Freezing one spin at a time: a lower bound for a 12-site piece of the triangular lattice in the Hubbard model

The sites, with one orbital each, lie on a triangular grid:

 1       2
   3   4   5
     6   7       8   9
          10  11  12

The 17 nearest-neighbour bonds are 3–4–5, 6–7, 8–9, 10–11–12, 1–3, 2–4, 2–5, 3–6, 4–6, 4–7, 5–7, 7–10, 8–11, 8–12 and 9–12. The Hamiltonian is H = −t Σ hᵢⱼ + U Σ nᵢ↑nᵢ↓, where hᵢⱼ = Σσ (c†ᵢσ cⱼσ + h.c.) hops along a bond. Here t = 1 and U = 6, so energies are in units of t.

We bound E₀, the lowest energy of this finite lattice model with 14 electrons, from below using only 12×12 matrices.

Bounds are rounded outwards (lower ones down, upper ones up), unless marked “about”. Gaps and percentages come from the printed numbers.

The one-electron levels are −3.3184, −2.6410, −1.2984, −1.0256, −0.3292, 0.1948, 0.7548, 1, 1.2253, 1.5429, 1.7316 and 2.1632, so 14 free electrons close a shell below a gap of 0.2452. Minimizing the one-body part and the interaction separately gives about −3.33. From above, the best determinant found, with Sᶻ = 2, gives 4.778 and a Lanczos vector of spin 1 over 627,264 determinants gives E₀ ≤ 3.413, a correlation energy of 1.365.

Every multiplet has a state with seven electrons of each spin. Write H = H↑ + H↓, where H↑ has the up spins' one-body terms and half of the interaction. The down electrons don't move in H↑ (a Falicov–Kimball model), so its minimum is found by freezing them on seven sites, raising those by 3, and filling the lowest seven levels. H↓ has the same minimum. There are 792 patterns, in 582 symmetry classes, and all were bounded in interval arithmetic in 0.02 s. These are the lowest eight and the highest two. A bond is cut if just one of its ends holds a frozen electron.

frozen on | equivalent patterns | bonds cut | moving electrons there | energy ≥
{3, 4, 6, 7, 8, 11, 12} | 1 | 8 | 2.27 | 0.2868
{3, 4, 6, 7, 8, 9, 12} | 1 | 7 | 2.26 | 0.3955
{4, 5, 6, 7, 8, 11, 12} | 1 | 8 | 2.26 | 0.3986
{2, 4, 5, 7, 8, 11, 12} | 1 | 7 | 2.23 | 0.4710
{4, 5, 6, 7, 8, 9, 12} | 1 | 7 | 2.24 | 0.5169
{3, 4, 5, 6, 8, 11, 12} | 1 | 9 | 2.34 | 0.5441
{2, 4, 5, 7, 8, 9, 12} | 1 | 6 | 2.23 | 0.5789
{3, 4, 5, 7, 8, 11, 12} | 1 | 10 | 2.32 | 0.5810
{1, 2, 5, 6, 7, 8, 9} | 2 | 10 | 2.56 | 2.1357
{1, 2, 5, 8, 9, 10, 11} | 2 | 8 | 2.48 | 2.2081

With {3, 4, 6, 7, 8, 11, 12} frozen, the filled levels are −1.837, −0.929, −0.482, −0.358, 0.772, 1.270 and 1.850, and the next is 3.422. Before rounding, the filled levels add up to the table's first energy, so E₀ ≥ 2×0.2868 = 0.5736. That closes 58% of the distance from −3.33 to the upper bound and leaves 208% of the correlation energy.

Nothing yet makes the frozen and the moving electrons share one density, as the two spins do at Sᶻ = 0 in any multiplet. Adding Σ wᵢ(nᵢ↑ − nᵢ↓) to H↑ and subtracting it from H↓ leaves H unchanged, and keeps the halves mirror images. A moving electron now pays wᵢ and a frozen one −wᵢ. The table gives mean densities per spin and site for the pattern above, each rounded on its own, and tuned values of w, with w₁ = 0.

equivalent sites | frozen | moving | trial state | w
1 | 0 | 0.95 | 0.54 | 0
2 | 0 | 0.97 | 0.58 | −0.12
3 | 1 | 0.28 | 0.56 | −0.24
4 | 1 | 0.31 | 0.56 | −0.49
5 | 0 | 0.93 | 0.59 | −0.18
6 | 1 | 0.39 | 0.59 | −0.17
7 | 1 | 0.24 | 0.58 | −0.25
8, 12 | 1 | 0.32 | 0.61 | −0.25
9 | 0 | 0.96 | 0.61 | −0.16
10 | 0 | 0.92 | 0.57 | −0.14
11 | 1 | 0.42 | 0.61 | −0.24

lowest patterns now | bonds cut | filled levels' sum ≥ | Σw over the pattern | energy ≥
{3, 4, 6, 7, 8, 9, 12} | 7 | −0.8196 | −1.81 | 0.9904
{2, 3, 4, 5, 6, 9, 10} | 8 | −0.5034 | −1.5 | 0.9966
{2, 4, 5, 7, 8, 9, 12} | 6 | −0.7026 | −1.7 | 0.9974
{1, 2, 4, 5, 6, 7, 11} | 7 | −0.4513 | −1.45 | 0.9987
{1, 2, 3, 4, 5, 6, 11} | 6 | −0.4411 | −1.44 | 0.9989
{1, 4, 6, 7, 8, 9, 12} | 9 | −0.5694 | −1.57 | 1.0006

So E₀ ≥ 2×0.9904 = 1.9808, and the gap shrinks by 50%, to 105% of the correlation energy. For other U and electron numbers N the same steps give:

U | N | a lowest pattern at w = 0 | bonds cut | E₀ ≥ | with tuned w | E₀ ≤ (determinant)
−4 | 14 | {1, 2, 5, 6, 9, 10, 11} | 12 | −36.920 | −36.202 | −34.450
0.5 | 14 | {3, 4, 6, 7, 8, 11, 12} | 8 | −13.696 | −13.258 | −13.148
2 | 14 | {3, 4, 6, 7, 8, 11, 12} | 8 | −9.266 | −8.284 | −7.214
4 | 14 | {3, 4, 6, 7, 8, 11, 12} | 8 | −4.110 | −2.814 | −0.374
8 | 14 | {3, 4, 6, 7, 8, 11, 12} | 8 | 5.012 | 6.428 | 9.278
16 | 14 | {3, 4, 6, 7, 8, 11, 12} | 8 | 21.831 | 23.025 | 25.837
6 | 8 | {1, 2, 6, 9} | 8 | −13.174 | −12.660 | −9.855
6 | 10 | {1, 5, 6, 8, 10} | 12 | −11.137 | −10.869 | −8.180
6 | 12 | {4, 5, 6, 8, 10, 12} | 13 | −7.618 | −6.843 | −4.459
6 | 16 | {2, 3, 4, 5, 6, 7, 10, 11} | 3 | 12.197 | 13.157 | 15.503
6 | 18 | {3, 4, 5, 6, 7, 8, 9, 10, 11} | 6 | 25.777 | 26.483 | 27.583
6 | 20 | {1, 2, 3, 4, 7, 8, 9, 10, 11, 12} | 6 | 40.421 | 40.719 | 41.337